Certifying the spin gap of a 2×5 ladder in the Hubbard model

The 10 sites have one orbital each, and the 13 bonds are 1–2–3–4–5, 6–7–8–9–10, 1–6, 2–7, 3–8, 4–9 and 5–10. The Hamiltonian is H = −t Σ hᵢⱼ + U Σ nᵢ↑nᵢ↓, where hᵢⱼ = Σσ (c†ᵢσ cⱼσ + h.c.) hops along a bond. Here t = 1 and U = 4, so energies are in units of t.

For eight electrons in this finite lattice model, E(S) is the lowest energy with total spin S. Which spin lies lowest, and by how much?

Bounds are rounded outwards (lower ones down, upper ones up). Gaps and ratios come from the rounded numbers.

The one-electron levels are ±2.732, ±2, ±1, ±0.732 and 0 (twice), so eight free electrons close a shell below a gap of 0.732. The table has the first four of the five possible spins.

S | multiplets | free electrons | E(S) ≤ (Lanczos vector)
0 | 13,860 | −12.93 | −8.541
1 | 20,790 | −12.20 | −8.202
2 | 8,250 | −11.20 | −7.748
3 | 1,155 | −8.46 | −6.378

The trial states suggest Δ = E(1) − E(0) ≈ 0.339, but a positive lower bound on Δ needs a lower bound on E(1) above −8.541. We minimize ⟨H⟩ over moments for which ⟨A†B⟩ is a positive semidefinite matrix, and verify the dual solution in interval arithmetic. The sector enters as ⟨A†Z⟩ = 0 for Z = Σnᵢ − 8 and the total Sᶻ − S and S⁺, which annihilate a multiplet's top state. Moments are averaged over the four permutations of the sites that preserve H. Rung 0 draws A and B from 1, cᵢσ, nᵢ, nᵢ↑nᵢ↓, cᵢ↑cᵢ↓ and the spins Sᵢ, and each later rung adds a family, all together with adjoints, spin-rotated images and i ↔ j.

rung | added | moments | seconds | E(0) ≥ | E(1) ≥ | Δ ≥ | Δ ≤
0 | – | 104 and 183 | 0.1 | −12.929 | −12.197 | −3.656 | 4.727
1 | nᵢ↓cᵢ↑ on the 10 sites | 142 and 259 | 0.1 | −9.906 | −9.629 | −1.088 | 1.704
2 | Sᶻᵢcⱼ↑ + S⁻ᵢcⱼ↓ on the 13 bonds | 327 and 645 | 0.5 | −9.190 | −8.940 | −0.399 | 0.988
3 | Sᶻᵢcₖ↑ + S⁻ᵢcₖ↓ on the 14 pairs i, k two bonds apart | 655 and 1378 | 2.5 | −8.964 | −8.752 | −0.211 | 0.762
4 | c†ᵢσ cⱼσ′ and cᵢσ cⱼσ′ on the 13 bonds | 849 and 1872 | 5.1 | −8.961 | −8.747 | −0.206 | 0.759
5 | nᵢcⱼ↑ on the 13 bonds | 1232 and 2668 | 12 | −8.920 | −8.690 | −0.149 | 0.718
6 | c†ⱼ↓cᵢ↑cᵢ↓ on the 13 bonds | 1727 and 3678 | 24 | −8.876 | −8.644 | −0.103 | 0.674

No rung proves Δ > 0: the last leaves 0.442 between the bounds on E(1), which is 1.3 times the expected gap. The differences of each rung's two lower bounds, 0.277, 0.250, 0.212, 0.214, 0.230 and 0.232 from rung 1 on, are only estimates. At rung 4, a rotation-invariant mixture with only ⟨S²⟩ ≥ 2 has 849 moments and gives E(1) ≥ −8.961, a loss of 0.214. Keeping Sᶻ = 1 but dropping the condition on S⁺ gives −8.749, a loss of 0.002.

Some uncertified moments at rung 6, beside the symmetry-averaged trial states', are:

moment | S = 0, optimum | S = 0, trial | S = 1, optimum | S = 1, trial
⟨Sᶻ₁⟩ | 0.000 | 0.000 | 0.118 | 0.089
⟨Sᶻ₂⟩ | 0.000 | 0.000 | 0.093 | 0.108
⟨Sᶻ₃⟩ | 0.000 | 0.000 | 0.077 | 0.106
⟨h₁₂⟩ | 0.907 | 0.904 | 0.858 | 0.734
⟨h₁₆⟩ | 0.953 | 0.992 | 0.895 | 1.021
⟨h₂₃⟩ | 0.957 | 0.992 | 0.874 | 0.851
⟨h₂₇⟩ | 0.571 | 0.515 | 0.644 | 0.750
⟨h₃₈⟩ | 0.641 | 0.594 | 0.702 | 0.699
electrons per orbital at −1.000 | 1.649 | 1.735 | 1.489 | 1.549
electrons per orbital at −0.732 | 1.628 | 1.716 | 1.313 | 1.172
electrons per orbital at 0.000 | 0.326 | 0.185 | 0.587 | 0.576
electrons per orbital at 0.732 | 0.113 | 0.141 | 0.103 | 0.094

For other values of U the first rungs give these lower bounds on Δ.

U | E(0) ≤ | E(1) ≤ | difference | rung 1 | rung 2 | rung 3 | rung 4
−8 | −35.649 | −30.652 | 4.997 | 2.884 | 3.164 | 3.411 | 3.506
−2 | −16.836 | −15.739 | 1.097 | 0.342 | 0.431 | 0.558 | 0.593
1 | −11.451 | −10.835 | 0.616 | 0.277 | 0.423 | 0.490 | 0.494
2 | −10.250 | −9.739 | 0.511 | −0.244 | 0.093 | 0.219 | 0.224
8 | −6.828 | −6.652 | 0.176 | −1.937 | −0.848 | −0.614 | −0.603
16 | −5.651 | −5.579 | 0.072 | −2.436 | −1.112 | −0.853 | −0.839